Casimir bounds for Cr₇ as a vertex-sharing double cubane

All 7 sites are Cr³⁺ (s = 3/2). H = Σ J Sᵢ·Sⱼ over 12 bonds (model values, cm⁻¹):
J = 12 on 1–2, 1–3, 2–3, 5–6, 5–7, 6–7
J = 6 on 1–4, 2–4, 3–4, 4–5, 4–6, 4–7
Bound E₀, the lowest of its 16,384 energies, by splitting H into solvable pieces.

Bounds are rounded outwards (lower ones down, upper ones up). Gaps come from the printed bounds.

If H is a sum of pieces, E₀ is at least the sum of their lowest eigenvalues. S(A) sums the spins on the sites A, so S(A)² = Σ s(s+1) + 2Σ Sᵢ·Sⱼ. Two such spins of sizes a and b, coupled to c (written a ⊗ b → c), have S(A)·S(B) = [c(c+1) − a(a+1) − b(b+1)]/2. Images are under the 72 symmetries generated by (2 3), (6 7), (5 6), (1 2) and (1 5)(2 6)(3 7).

Minimizing each bond, E₀ ≥ −6×12×(3/2)×(3/2 + 1) − 6×6×(3/2)×(3/2 + 1) = −405. That would need S₄·S(1,2,3,5,6,7) = −6×3.75 = −22.5, below its minimum −15.

A star is a site with some of its neighbours. A linear program shares the couplings among stars:
  6 S₁·S(2,3,4) ≥ −6×(3/2)×(9/2 + 1) = −49.5; likewise S₂·S(1,3,4), S₃·S(1,2,4), S₅·S(4,6,7), S₆·S(4,5,7) and S₇·S(4,5,6)
Pairs in several pieces get their full J: 2×6 = 12 on 1–2 (and pairs equivalent by symmetry). So E₀ ≥ −6×49.5 = −297. No weights do better: ⟨Sᵢ·Sⱼ⟩ = −3 on 1–2, 1–3, 2–3, 5–6, 5–7, 6–7; −2.25 on 1–4, 2–4, 3–4, 4–5, 4–6, 4–7 obeys all such inequalities at this energy. But it makes S(1,2,3,4)² = 15 + 2×(−3×3 − 3×2.25) = −16.5, below its minimum 0.

Adding triangles and tetrahedra:
  3 S(1,2,3,4)² ≥ 0; likewise S(4,5,6,7)²
  3 S(1,2,3)² ≥ 3×(1/2)×(3/2) = 2.25; likewise S(5,6,7)²
Pairs in several pieces get their full J: 2×6 = 12 on 1–2 (and pairs equivalent by symmetry). Subtract the squares' s(s+1) terms, 42×3.75 = 157.5. So E₀ ≥ 2×2.25 − 157.5 = −153. Bicliques such as S(1,2)·S(3,4) gain nothing.

S(A)², S(B)² and S(A)·S(B) commute, so mixed pieces are solvable too, bonded or not:
  6 S₄·S(1,2,3) + 6 S(1,2,3)² is least at 3/2 ⊗ 1/2 → 1: 6×(−1.25) + 6×0.75 = −3 [2 images]
Subtract the squares' s(s+1) terms, 36×3.75 = 135. So E₀ ≥ −2×3 − 135 = −141.

Any state's mean energy bounds E₀ from above. A collinear state with 2, 4, 5 down frustrates 1–3, 2–4, 4–5, 6–7 and gives −4×27 − 4×13.5 + 2×13.5 + 2×27 = −81. In a coupled state Sᵢ acts as gᵢS(A) (projection theorem), with g = 1 at first. Joining A to B adds the energy K times the product S(A)·S(B), where K = Σ J gᵢgⱼ over the bonds between them:
  S₅ with S₆, 3/2 ⊗ 3/2 → 2: product (6 − 3.75 − 3.75)/2 = −0.75, K = 12, energy −9; g scales by 1/2 and 1/2.
  S₁ with S₂, 3/2 ⊗ 3/2 → 2: product (6 − 3.75 − 3.75)/2 = −0.75, K = 12, energy −9; g scales by 1/2 and 1/2.
  S(5,6) with S₇, 2 ⊗ 3/2 → 1/2: product (0.75 − 6 − 3.75)/2 = −4.5, K = 2×12×(1/2) = 12, energy −54; g scales by (6 − 4.5)/0.75 = 2 and −1.
  S(1,2) with S₃, 2 ⊗ 3/2 → 1/2: product (0.75 − 6 − 3.75)/2 = −4.5, K = 2×12×(1/2) = 12, energy −54; g scales by (6 − 4.5)/0.75 = 2 and −1.
  S(1,2,3) with S(5,6,7), 1/2 ⊗ 1/2 → 1: product (2 − 0.75 − 0.75)/2 = 0.25, K = 0, energy 0; g scales by 1/2 and 1/2.
  S(1,2,3,5,6,7) with S₄, 1 ⊗ 3/2 → 1/2: product (0.75 − 2 − 3.75)/2 = −2.5, K = 4×6×(1/2) + 2×6×(−1/2) = 6, energy −15.
So E₀ ≤ −2×9 − 2×54 − 15 = −141, with S = 1/2.

method | certified E₀ | relative gap to −141.00
12 bonds | ≥ −405.00 | 187%
+ 81 stars | ≥ −297.00 | 111%
+ 10 triangles and tetrahedra | ≥ −153.00 | 8.5%
+ 6 bicliques | ≥ −153.00 | 8.5%
2 pieces as above | ≥ −141.00 | 0
SDP, ⟨O†O⟩ ≥ 0 for O linear in the spins (3 moments, <0.1 s) | ≥ −146.26 | 3.7%
SDP, O quadratic (19 moments, <0.1 s) | ≥ −141.76 | 0.54%
collinear | ≤ −81.00 | 43%
coupled | ≤ −141.00 | 0

The bounds meet: E₀ = −141 cm⁻¹ exactly, and the coupled state minimizes every piece of the last split at once.